11 to 76 fermions held together by a power-law potential

N identical fermions move in the three-dimensional continuum at zero total momentum, with H = Σpᵢ²/2m + Σv(rᵢⱼ) over all pairs and v(r) = √r. Units are ħ = m = 1. They have four spin states. Bound the bottom E of the spectrum when these hold 3 + 3 + 3 + 2, 4 + 4 + 4 + 3 or 19 + 19 + 19 + 19 particles.

Bounds are rounded outwards (lower ones down, upper ones up), with each boson energy in the summary rounded up. Gaps come from the printed numbers.

Pairs. At zero total momentum H is the sum over pairs of ap² + v with a = 2/N (Hall–Post), so an even pair is above that operator's lowest even level, and an odd pair above its lowest odd one. Even pairs outnumber odd ones by at most Σ(column − row) over the Young diagram whose columns are the spin populations.
Stars. H is also half the sum, over each choice of a central particle, of the others moving independently around it in ap² + v with a = 1/(N − 1) (Lévy-Leblond). They must fill its levels by Pauli's rule. Let Fₙ be the sum of the lowest n states; labels such as 1p count the levels within a partial wave. A spin state with n particles then contributes [(N − n)Fₙ + nFₙ₋₁]/2.
Upper bounds come from determinants of oscillator orbitals, the lowest being exp(−r²/2s), filled in the order x, y, z, xx, xy, xz, yy, …. With Q quanta, their internal kinetic energy is (Q + (3/2)(N − 1))/2s, and their potential energy is a sum of Talmi integrals Iₖ, the means of v in the densities r²ᵏ exp(−r²/2s). As v is concave in r², any tangent α + λr² lies above it, and that solvable problem bounds E from the same side (envelope theory).

N = 3 + 3 + 3 + 2. At a = 2/11 the even and odd levels are at least 1.303 and 1.635. The diagram gives 5, so at least 25 of the 55 pairs are odd, and E ≥ 30 × 1.303 + 25 × 1.635 ≥ 79.96. At a = 1/10 the lowest states are at or above 1.156 (1s) and 1.451 (1p ×3), so E ≥ 12 F₃ + 9 F₂ + F₁ = 12 × 4.058 + 9 × 2.607 + 1 × 1.156 ≥ 73.31. The determinant has Q = 7 and ⟨H⟩ = 11/s + (51/2)I₀ + (41/2)I₁ + 9I₂. At s = 0.651, I₀, I₁, … ≈ 1.108, 1.292, 1.422, so ⟨H⟩ ≈ 16.90 + 67.54 and E ≤ 84.44. The tangent at r = 1.65 has α ≈ 0.96339 and λ ≈ 0.11795, so E ≤ 55α + 22√(22λ) ≤ 88.43.

N = 4 + 4 + 4 + 3. At a = 2/15 the even and odd levels are at least 1.225 and 1.537. The diagram gives 0, so on average at least 52.5 of the 105 pairs are odd, and E ≥ 52.5 × 1.225 + 52.5 × 1.537 ≥ 145.0. At a = 1/14 the lowest states are at or above 1.081 (1s) and 1.357 (1p ×3), so E ≥ 16.5 F₄ + 12 F₃ + 1.5 F₂ = 16.5 × 5.152 + 12 × 3.795 + 1.5 × 2.438 ≥ 134.2. The determinant has Q = 11 and ⟨H⟩ = 16/s + (165/4)I₀ + 45I₁ + (75/4)I₂. At s = 0.519, I₀, I₁, … ≈ 1.047, 1.221, 1.343, so ⟨H⟩ ≈ 30.83 + 123.32 and E ≤ 154.2. The tangent at r = 1.51 has α ≈ 0.92162 and λ ≈ 0.13473, so E ≤ 105α + 32√(30λ) ≤ 161.2.

N = 19 + 19 + 19 + 19. At a = 1/38 the even and odd levels are at least 0.885 and 1.111. The diagram gives −570, so at least 1710 of the 2850 pairs are odd, and E ≥ 1140 × 0.885 + 1710 × 1.111 ≥ 2908. At a = 1/75 the lowest states are at or above 0.773 (1s), 0.970 (1p ×3), 1.075 (2s), 1.120 (1d ×5), 1.203 (2p ×3) and 1.245 (1f ×7), so E ≥ 114 F₁₉ + 38 F₁₈ = 114 × 21.437 + 38 × 20.192 ≥ 3211. The determinant has Q = 168 and ⟨H⟩ ≈ 140.25/s + 4463.7 s^(1/4). At s = 0.19, ⟨H⟩ ≈ 738.2 + 2947.0 and E ≤ 3686. The tangent at r = 1.17 has α ≈ 0.81125 and λ ≈ 0.19754, so E ≤ 2850α + 280.5√(152λ) ≤ 3850.

Summary. The first bound puts every pair in the even level. The gap is between the best lower bound and the upper one, relative to the trial state's kinetic energy.
N | no Pauli rule | parity | stars | upper bound | gap
3 + 3 + 3 + 2 | 71.66 | 79.96 | 73.31 | 84.44 | 27% (parity)
4 + 4 + 4 + 3 | 128.6 | 145.0 | 134.2 | 154.2 | 30% (parity)
19 + 19 + 19 + 19 | 2522 | 2908 | 3211 | 3686 | 64% (stars)
Subtracting the energy of a Gaussian state of as many bosons proves that antisymmetry costs at least 79.96 − 72.03 = 7.93 for N = 11, 145.0 − 129.3 = 15.7 for N = 15 and 3211 − 2536 = 675 for N = 76.